The anatomy of a DQG certificate for SiF, (9e, 7o)

The bond length is set to 1.64 Å. H is the Coulomb Hamiltonian of 9 electrons in the 7 natural orbitals of a ²B₁ CASSCF/cc-pVDZ solution, with 7 inner orbitals (5 a₁, 1 b₁, 1 b₂) kept full. This finite model is defined by its integrals in double precision, and its lower bounds say nothing about the continuum.

Orbitals (C2v labels; main atomic weights; outer means beyond the valence shells):
1 (a₁): σ; F 2s 65%, Si 3s 31%
2 (b₁): F 2pπ
3 (a₁): σ; F 2p 79%, Si 3p 14%
4 (b₂): F 2pπ
5 (b₁): Si 3pπ
6 (a₁): partly outer σ
7 (b₂): partly outer F pπ

The determinant Φ with occupations |2222100⟩ and unpaired spins up lies at −388.3531 hartree. E is H's lowest doublet eigenvalue, in millihartree (mEh) from there, and −E will be called the correlation energy. Which spin and symmetry blocks of the D, Q and G conditions carry the lower bound, and which squares hold its slack?

Energy bounds are rounded outwards (lower ones down, upper ones up). The gaps and percentages that follow come from the printed numbers, except the channels' shares in Φ and Ψ, which are rounded to add up to 100%.

⟨H⟩ is linear in the one- and two-electron density matrices (the moments), so its minimum under conditions that every state obeys is a lower bound, here certified in interval arithmetic. The minimizing moments are called the optimum. With annihilators a, occupations n = a†a and their total N, ⟨B†B⟩ ≥ 0 for any linear combination B of monomials aa (D), a†a† (Q) or a†a (G). For aaa (T1) or a†aa (T2), the three-electron terms cancel in ⟨B†B + BB†⟩ ≥ 0. T2′ is ⟨B†B + CC†⟩ ≥ 0, where C is of type a†aa and B adds single annihilators to it. The moments are averaged over the doublet (Φ's and Ψ's below, too), and obey the sum rules ⟨S²⟩ = 3/4 and ⟨X(N − 9)⟩ = 0 for X = 1 or a†a. So the 9 electrons form 12 singlet and 24 triplet pairs, and the 5 holes 4 and 6. The singlet operators are P(p,q) = (a_p↑a_q↓ + a_q↑a_p↓)/√2, P(p,p) = a_p↑a_p↓ and C(p,q) = (a†_p↑a_q↑ + a†_p↓a_q↓)/√2, and the triplets are represented by R(p,q) = a_p↑a_q↑ and M(p,q) = a†_p↑a_q↓. Each condition thus splits into a singlet and a triplet channel, which are matrices with a row for each operator.

Full CI (124 ²B₁ functions) gives a state Ψ with the leading weights |2222100⟩ 0.978, |2211111⟩ 0.0084, |2202120⟩ 0.0049, |2220102⟩ 0.0049, |2112210⟩ 0.0013, |2121201⟩ 0.0012 and occupations 2.000, 1.997, 1.980, 1.980, 1.003, 0.021, 0.020. Ψ proves E ≤ −60.2511 and is numerically exact, so a lower bound's gap to that is its own slack. DQG gives E ≥ −62.56 in 0.09 s, a gap of 2.3089 mEh, or 3.8% of the correlation energy.

The multipliers found write H − L = Σ w B†B, with L the bound and w ≥ 0 in mEh, up to the sum rules and the spin average. So in Φ the squares add up to −L = 62.56 mEh. These are the largest, with the leading terms of each normalized B (all such details are uncertified).
block | terms of B that annihilate Φ | its other terms | w | ⟨B†B⟩ in Φ | product
G singlet A₁ | 0.71 C(3,6) − 0.59 C(4,7) − 0.15 C(2,5) + … | 0.27 C(5,5) − 0.11 C(7,4) + 0.11 C(6,3) − 0.08 C(3,3) − 0.07 C(4,4) + … | 1799 | 0.026 | 46.8
G triplet A₁ | 0.50 M(3,6) + 0.44 M(1,6) + 0.43 M(1,1) + … | −0.04 M(6,3) + 0.04 M(7,4) + 0.01 M(5,2) + … | 1043 | 0.0036 | 3.75
G triplet A₁ | 0.58 M(1,1) + 0.36 M(4,7) + 0.35 M(7,7) + … | −0.03 M(7,4) + 0.03 M(6,3) − 0.01 M(5,2) + … | 1489 | 0.0022 | 3.28
D singlet A₁ | 0.75 P(6,6) + 0.65 P(7,7) + … | 0.06 P(3,3) + 0.06 P(4,4) + 0.02 P(2,2) + 0.02 P(1,1) + … | 264 | 0.0081 | 2.14
That is 89% of the sum.

In Ψ they add up to the gap, and the bound would be exact if every B annihilated Ψ. These are the largest there.
block | terms of B that annihilate Φ | its other terms | w | ⟨B†B⟩ in Ψ | product
G singlet A₁ | 0.71 C(3,6) − 0.59 C(4,7) − 0.15 C(2,5) + … | 0.27 C(5,5) − 0.11 C(7,4) + 0.11 C(6,3) − 0.08 C(3,3) − 0.07 C(4,4) + … | 1799 | 0.00025 | 0.450
G triplet A₁ | 0.59 M(6,6) − 0.46 M(1,3) + 0.44 M(3,3) + … | none above 0.01 | 875 | 0.00015 | 0.131
Q singlet A₁ | 0.90 P†(1,1) + 0.26 P†(1,3) + 0.20 P†(4,4) + … | 0.04 P†(7,7) + 0.03 P†(6,6) | 1143 | 0.00011 | 0.126
G singlet A₁ | 0.52 C(6,6) − 0.43 C(7,7) + 0.24 C(4,7) + … | 0.48 C(3,3) − 0.40 C(4,4) + … | 248 | 0.00052 | 0.129
That is 36% of the sum.

Each channel's share of those two sums, over all its squares before rounding, and the bound without it:
channel | rows | in Φ | in Ψ | E ≥ without it | factor on the gap
D singlet | 28 | 3% | 3% | −63.42 | ×1.37
D triplet | 21 | < 1% | 5% | −62.69 | ×1.06
Q singlet | 28 | 8% | 12% | −71.18 | ×4.73
Q triplet | 21 | 1% | 8% | −63.22 | ×1.29
G singlet | 49 | 75% | 51% | −278 | ×94.3
G triplet | 49 | 13% | 21% | −67.83 | ×3.28

Without the G singlet, the optimum violates G, for example on orbitals 3 [σ], 4 [F 2pπ], 6 [partly outer σ] and 7 [partly outer F pπ]. Take B₁ = a†₆↓a₃↓, B₂ = a†₇↓a₄↓ and B₃ = a†₃↑a₆↑.
rounded mean of | Ψ | optimum
B₁†B₁ = n₃↓(1−n₆↓) = n₃↓ − n₃↓n₆↓ | 0.989 | 0.946
B₂†B₂ = n₄↓(1−n₇↓) = n₄↓ − n₄↓n₇↓ | 0.990 | 0.946
B₃†B₃ = (1−n₃↑)n₆↑ = n₆↑ − n₃↑n₆↑ | 0.010 | 0.053
B₁†B₂ = a†₃↓a₆↓a†₇↓a₄↓ = −a†₃↓a†₇↓a₆↓a₄↓ | −0.008 | 0.000
B₁†B₃ = a†₃↓a₆↓a†₃↑a₆↑ = a†₃↑a†₃↓a₆↓a₆↑ | −0.070 | −0.224
B₂†B₃ = a†₄↓a₇↓a†₃↑a₆↑ = a†₃↑a†₄↓a₇↓a₆↑ | 0.051 | 0.224
For B = B₁ − B₂ + 3B₃, the last column gives ⟨B†B⟩ = 0.946 + 0.946 + 9×0.053 − 2×0.000 − 6×0.224 − 6×0.224 = −0.319, against 1.359 in Ψ.

Without the Q singlet, the optimum violates Q, for example on orbitals 3 [σ] and 5 [Si 3pπ]. Take B₁ = a†₃↑a†₃↓ and B₂ = a†₅↑a†₅↓.
rounded mean of | Ψ | optimum
B₁†B₁ = (1−n₃↑)(1−n₃↓) = 1 − n₃↑ − n₃↓ + n₃↑n₃↓ | 0.005 | 0.003
B₂†B₂ = (1−n₅↑)(1−n₅↓) = 1 − n₅↑ − n₅↓ + n₅↑n₅↓ | 0.000 | −0.010
B₁†B₂ = a₃↓a₃↑a†₅↑a†₅↓ = a†₅↑a†₅↓a₃↓a₃↑ | 0.000 | −0.051
The last column's −0.010 for B₂ is already impossible, and the cross term makes it worse. For B = B₁ + B₂, ⟨B†B⟩ = 0.003 − 0.010 − 2×0.051 = −0.109, against 0.005 in Ψ.

Without the G triplet, the optimum violates G, for example on orbitals 3 [σ] and 6 [partly outer σ]. Take B₁ = a†₃↑a₃↓ and B₂ = a†₆↑a₆↓.
rounded mean of | Ψ | optimum
B₁†B₁ = (1−n₃↑)n₃↓ = n₃↓ − n₃↑n₃↓ | 0.0049 | 0.0022
B₂†B₂ = (1−n₆↑)n₆↓ = n₆↓ − n₆↑n₆↓ | 0.0050 | 0.0010
B₁†B₂ = a†₃↓a₃↑a†₆↑a₆↓ = a†₃↓a†₆↑a₆↓a₃↑ | −0.0046 | −0.0053
In the last column the cross term's size exceeds the Cauchy–Schwarz limit √(0.0022×0.0010) = 0.0015. For B = B₁ + B₂, ⟨B†B⟩ = 0.0022 + 0.0010 − 2×0.0053 = −0.0074, against 0.0007 in Ψ.

Without the D singlet, the optimum violates D, for example on orbitals 5 [Si 3pπ] and 6 [partly outer σ]. Take B₁ = a₆↓a₆↑ and B₂ = a₅↓a₅↑.
rounded mean of | Ψ | optimum
B₁†B₁ = n₆↑n₆↓ | 0.005 | 0.007
B₂†B₂ = n₅↑n₅↓ | 0.003 | 0.005
B₁†B₂ = a†₆↑a†₆↓a₅↓a₅↑ | 0.000 | −0.018
In the last column the cross term's size exceeds the Cauchy–Schwarz limit √(0.007×0.005) = 0.006. For B = B₁ + B₂, ⟨B†B⟩ = 0.007 + 0.005 − 2×0.018 = −0.024, against 0.008 in Ψ.

Without the Q triplet, the optimum violates Q, for example on orbitals 3 [σ], 4 [F 2pπ], 6 [partly outer σ] and 7 [partly outer F pπ]. Take B₁ = a†₆↑a†₇↑ and B₂ = a†₃↑a†₄↑.
rounded mean of | Ψ | optimum
B₁†B₁ = (1−n₆↑)(1−n₇↑) = 1 − n₆↑ − n₇↑ + n₆↑n₇↑ | 0.9812 | 0.9814
B₂†B₂ = (1−n₃↑)(1−n₄↑) = 1 − n₃↑ − n₄↑ + n₃↑n₄↑ | 0.0017 | 0.0009
B₁†B₂ = a₇↑a₆↑a†₃↑a†₄↑ = a†₃↑a†₄↑a₇↑a₆↑ | 0.0388 | 0.0386
In the last column the cross term's size exceeds the Cauchy–Schwarz limit √(0.9814×0.0009) = 0.0297. For B = B₁ − 19B₂, ⟨B†B⟩ = 0.9814 + 361×0.0009 − 38×0.0386 = −0.1605, against 0.1205 in Ψ.

Dropping a single symmetry block of G gives these lower bounds, and factors on the gap.
symmetry | rows | singlet | triplet
A₁ | 17 | −278 (×94.3) | −67.54 (×3.16)
A₂ | 8 | −62.64 (×1.03) | −62.57 (×1.00)
B₁ | 12 | −62.76 (×1.09) | −62.67 (×1.05)
B₂ | 12 | −65.88 (×2.44) | −62.60 (×1.02)

Adding three-index channels to DQG, one at a time:
added | rows | E ≥ | gap closed | seconds
T1 doublet | 112 | −61.543 | 44% | 0.1
T1 quartet | 35 | −62.136 | 18% | 0.1
T2′ doublet | 350 | −60.4036 | 93% | 0.6
T2′ quartet | 147 | −61.238 | 57% | 0.2
all four | 644 | −60.4036 | 93% | 0.9